A moment bootstrap for the spinless model with two repulsions on the zigzag ladder at n = 1/5

Spinless fermions move on an infinite one-dimensional lattice. The bonds are of three types:
  α (first neighbours): j–(j+1), with t = 1, V = 3
  β (second neighbours): j–(j+2), with t = 0.3, V = 0.9
  γ (farther pairs): j–(j+3), with t = 0, V = 0.75
Each site has six bonds.

  H = Σ_bonds [−t T_ij + V n_i n_j],

with T_ij = c†_i c_j + h.c. and n_i = c†_i c_i. There are n = 1/5 fermions per site, and e is the ground-state energy per site. Which families of operators raise the lower bound on e most?

Bounds on e are rounded outwards (lower ones down, upper ones up), and a tiny safety margin can shift even round values. Gaps and percentages come from the rounded bounds.

For any operators O_a, the matrix ⟨O_a† O_b⟩ is positive semidefinite. The expectation values (moments) of a ground state averaged over the symmetries of H obey this. So the least energy of all symmetric moments that do, and that have the given density, is a lower bound, which a sum of squares certifies. The equation of motion
  [c_3, H] = −0.3 [c_1 + c_5] − [c_2 + c_4] + 0.75 [n_0 + n_6] c_3 + 0.9 [n_1 + n_5] c_3 + 3 [n_2 + n_4] c_3
suggests which O to try.

Positive density matrices on single bonds, kept throughout, give e ≥ −0.52001. At that optimum the amplitudes g = ⟨c†_i c_j⟩ around a site have Σg² = 4 × 0.200² + 2 × 0.000² ≈ 0.160, about at Pauli's limit ⟨n⟩(1 − ⟨n⟩) = 0.200 × 0.800 ≈ 0.160. Operators are taken from windows: those of radius 0 to 3, counted in bonds, around the sites 0 1 2 3 4 5 hold 6, 12, 18 and 24 sites. Taking as O every c_i and c†_i in the largest window gives −0.46697. With windows of radius 0, 1, 2 and 3 this bound is −0.49239, −0.47168, −0.46819 and −0.46697.

Upper bounds come from trial states. Uncorrelated sites, filled at random, have energy 0.186. A Hartree–Fock state with about equal densities on all sites gives e ≤ −0.41228. Matrix-product states of bond dimension 16, 40 and 100 give e ≤ −0.42357, −0.42365 and −0.42366. A gap is the distance from a lower bound to −0.42366, relative to the energy 0.186 + 0.42366 = 0.60966 gained over the uncorrelated sites.

Each round now tries every remaining family and keeps the best. One-site operators fill the window of radius 2, and the others that of radius 1, which has 30 bonds. Here a pair i, j is a bond; a triple i, j, k is any three connected sites; l is two bonds from i; ñ_i = n_i − ½. Adjoints are included. The 6-site ρ is the density matrix of the sites 0 1 2 3 4 5. A ground state also has ⟨[H, O]⟩ = 0, which is tried for number-conserving O of low degree whose equation needs no new moments. Each entry is the rise of the rounded lower bound, in percent of the distance 0.04331 from −0.46697 to the upper bound, and 0 stands for anything under 0.05.
family | new moments at first | round 1 | round 2 | round 3 | round 4 | round 5 | round 6
{n_i, c†_i c_j} | 144 | 64.1 | 6.0 | kept | kept | kept | kept
c_i c_j | 56 | 0 | 0.5 | 0.6 | 0.4 | 0.2 | 0.1
ñ_i c_j | 248 | 70.3 | kept | kept | kept | kept | kept
ñ_i ñ_j | 45 | 0 | 0 | 1.4 | 0.8 | 0.3 | kept
c_i c_j c_k | 445 | 0 | 0.3 | 0.2 | 0.1 | 0 | 0
c†_i c_l | 66 | 0 | 0 | 4.7 | kept | kept | kept
6-site ρ | 198 | 43.1 | 4.5 | 1.8 | 0.9 | kept | kept
⟨[H, O]⟩ = 0 | 0 | no equations | no equations | 0.6 | 0.2 | 0.1 | 0.1
Once {n_i, c†_i c_j} is in, the gain from c†_i c_l grows from 0% to 4.7%. Once {n_i, c†_i c_j} is in, the gain from ñ_i ñ_j grows from 0% to 1.4%. Most of what {n_i, c†_i c_j} offered in round 1 is also supplied by ñ_i c_j. Most of what 6-site ρ offered in round 1 is also supplied by ñ_i c_j.

In the ladder each row adds to those above it. The last columns are some uncertified means at one optimum. Sums and limits use their unrounded values.
added | moments | largest matrix | seconds for this solve alone | lower bound | gap | T_ij on α | T_ij on β | n_i n_j on β | n_i n_j on γ | Σg² | Pauli's limit
bonds only | 7 | 2 | <0.1 | −0.52001 | 16% | 0.400 | 0.400 | 0.000 | 0.000 | 0.160 | 0.160
c_i | 27 | 24 | <0.1 | −0.46697 | 7.1% | 0.375 | 0.306 | 0.000 | 0.000 | 0.139 | 0.160
ñ_i c_j | 275 | 84 | 0.3 | −0.43654 | 2.1% | 0.370 | 0.290 | 0.006 | 0.017 | 0.127 | 0.160
{n_i, c†_i c_j} | 401 | 84 | 0.5 | −0.43393 | 1.7% | 0.370 | 0.293 | 0.008 | 0.020 | 0.130 | 0.160
c†_i c_l | 541 | 121 | 0.9 | −0.43189 | 1.3% | 0.370 | 0.294 | 0.009 | 0.021 | 0.130 | 0.160
6-site ρ | 666 | 121 | 1 | −0.43151 | 1.3% | 0.371 | 0.294 | 0.009 | 0.022 | 0.130 | 0.160
ñ_i ñ_j | 822 | 151 | 2 | −0.43140 | 1.3% | 0.371 | 0.294 | 0.009 | 0.022 | 0.130 | 0.160
c_i c_j | 842 | 151 | 2 | −0.43135 | 1.3% | 0.371 | 0.294 | 0.009 | 0.022 | 0.130 | 0.160
all the others at once | 1102 | 151 | 3 | −0.43131 | 1.3% | 0.371 | 0.295 | 0.009 | 0.022 | 0.131 | 0.160

From the bound −0.43135 after round 6, leaving out {n_i, c†_i c_j} costs 0.00319; c†_i c_l costs 0.00146; c_i costs 0.00145; ñ_i c_j costs 0.00112; 6-site ρ costs 0.00011; ñ_i ñ_j costs 0.00009; c_i c_j costs 0.00005.

The gap 0.00765 of the best bound splits among the terms of H by the difference of their uncertified means:
term | coefficient per site | mean in the bound | in the best trial state | part of the gap
T_ij on α bonds | −1 | 0.37087 | 0.36947 | 0.00140
n_i n_j on α bonds | 3 | 0.00119 | 0.00154 | 0.00105
T_ij on β bonds | −0.3 | 0.29472 | 0.29035 | 0.00131
n_i n_j on β bonds | 0.9 | 0.00874 | 0.01078 | 0.00184
n_i n_j on γ bonds | 0.75 | 0.02208 | 0.02481 | 0.00205

Result: −0.43131 ≤ e ≤ −0.42366, a gap of 1.3%. The best mean-field energy found, −0.41228, is too high by 0.01138 to 0.01903.